Sums of squares for a spin-½ chain with XX, YY, X and Z terms

Each site n ∈ ℤ has a spin ½, with Pauli matrices Xₙ, Yₙ, Zₙ, and

H = Σₙ [−XₙXₙ₊₁ + YₙYₙ₊₁ + 1.5 Xₙ − 0.5 Zₙ].

Bound the ground-state energy per site, e, by writing H as a constant plus squares.

Bounds are rounded outwards (lower ones down, upper ones up), but values after ≈ are rounded to the nearest. Gaps come from the printed numbers, unless stated otherwise.

Term by term, e ≥ −4. Anticommuting terms do better: (Y₁Y₂ + 1.5X₁ − 0.5Z₁)² = 3.5, which leaves −X₁X₂, so e ≥ −√3.5 − 1 ≥ −2.871.

A square A†A has a nonnegative mean, and a Pauli string's lies in [−1, 1]. Write ≃ for equality once summed over translates.
A = 6 + 4X₂ − Z₂ − 2X₁X₂ + 2Y₂Y₃ has A†A = 61 − 16X₁ + 48X₂ − 12Z₂ − 24X₁X₂ + 24Y₂Y₃ ≃ 61 + 32X₁ − 12Z₁ − 24X₁X₂ + 24Y₁Y₂.
The summand of H is then ≃ (1/24) A†A − 61/24 + (1/6) X₁, so e ≥ −61/24 − 1/6 = −65/24 ≈ −2.7083.

A better choice:
B = 12 + 8X₂ − 2Z₂ − 4X₁X₂ + Y₁Y₂ + 3Y₂Y₃ has B†B = 238 − 64X₁ + 192X₂ − 48Z₂ − 96X₁X₂ + 24Y₁Y₂ + 8Z₁Z₂ + 72Y₂Y₃ + 6Y₁Y₃ ≃ 238 + 128X₁ − 48Z₁ − 96X₁X₂ + 96Y₁Y₂ + 8Z₁Z₂ + 6Y₁Y₃.
C = 2 + 3X₃ − X₄ + iZ₂Y₃ − iY₁Z₃ has C†C = 16 + 12X₃ − 4X₄ − 6Z₂Z₃ − 6X₃X₄ − 6Y₁Y₃ ≃ 16 + 8X₁ − 6X₁X₂ − 6Z₁Z₂ − 6Y₁Y₃.
D = 4 + 4X₂ − Z₂ + Y₁Y₂ + Y₂Y₃ has D†D = 35 + 32X₂ − 8Z₂ + 8Y₁Y₂ + 8Y₂Y₃ + 2Y₁Y₃ ≃ 35 + 32X₁ − 8Z₁ + 16Y₁Y₂ + 2Y₁Y₃.
The summand of H is then ≃ (1/108) B†B + (5/432) C†C + (1/144) D†D − 379/144 − (1/24) X₁X₂ − (1/216) Z₁Z₂, so e ≥ −379/144 − 1/24 − 1/216 = −1157/432 ≈ −2.6782.

Matrix-product states of bond dimension χ give e ≤ −2.63898 (χ = 2) and −2.639097 (χ = 4 to 32). From its unrounded means, the best has ⟨B†B⟩ = 1.77, ⟨C†C⟩ = 1.234 and ⟨D†D⟩ = 0.33. With their weights these contribute 0.0164 + 0.0143 + 0.0023 = 0.0330 to its excess of about 0.0391 over −1157/432, and the leftover strings the rest. The best product state found has −2.535636, which puts the correlation energy at about 0.103461. Gaps to −2.639097 below are fractions of that.

A semidefinite program finds the best squares built from all strings, of limited length, in a window of sites, with leftover terms of H bounded by their size:

most factors | most sites spanned | window | strings | e ≥ | gap | time
1 | 1 | 4 | 13 | −2.735 | 93% | 0.02 s
1 | 1 | 12 | 37 | −2.718 | 76% | 0.02 s
2 | 2 | 4 | 40 | −2.6435 | 4.3% | 0.02 s
2 | 2 | 10 | 112 | −2.639136 | 0.038% | 0.3 s
2 | 3 | 6 | 100 | −2.63936 | 0.25% | 0.2 s
3 | 3 | 4 | 112 | −2.6435 | 4.3% | 0.1 s
3 | 3 | 6 | 208 | −2.63935 | 0.24% | 2 s
2 | 3 | 10 | 184 | −2.639104 | 0.0068% | 2 s

So −2.639104 ≤ e ≤ −2.639097. The lower bound comes from the row (2, 3, 10), by a separate certificate that is not printed. The row (2, 2, 10) falls from −2.639136 to −2.6402 when the squares may not use Zₙ anywhere, −2.64006 without Yₙ, −2.63929 without YₙXₙ₊₁, −2.63929 without XₙYₙ₊₁, −2.639158 without Xₙ, −2.639155 without YₙYₙ₊₁ and −2.639150 without YₙZₙ₊₁. Dropping the identity alone widens its unrounded gap by under 9%. Other strings, which it uses no more than these, were not tested.

uncertified mean | best row's optimum | trial state
XₙXₙ₊₁ | 0.939 | 0.939
YₙYₙ₊₁ | −0.203 | −0.203
Xₙ | −0.946 | −0.946
Zₙ | 0.154 | 0.154
ZₙZₙ₊₁ | 0.212 | 0.212
YₙYₙ₊₂ | 0.049 | 0.049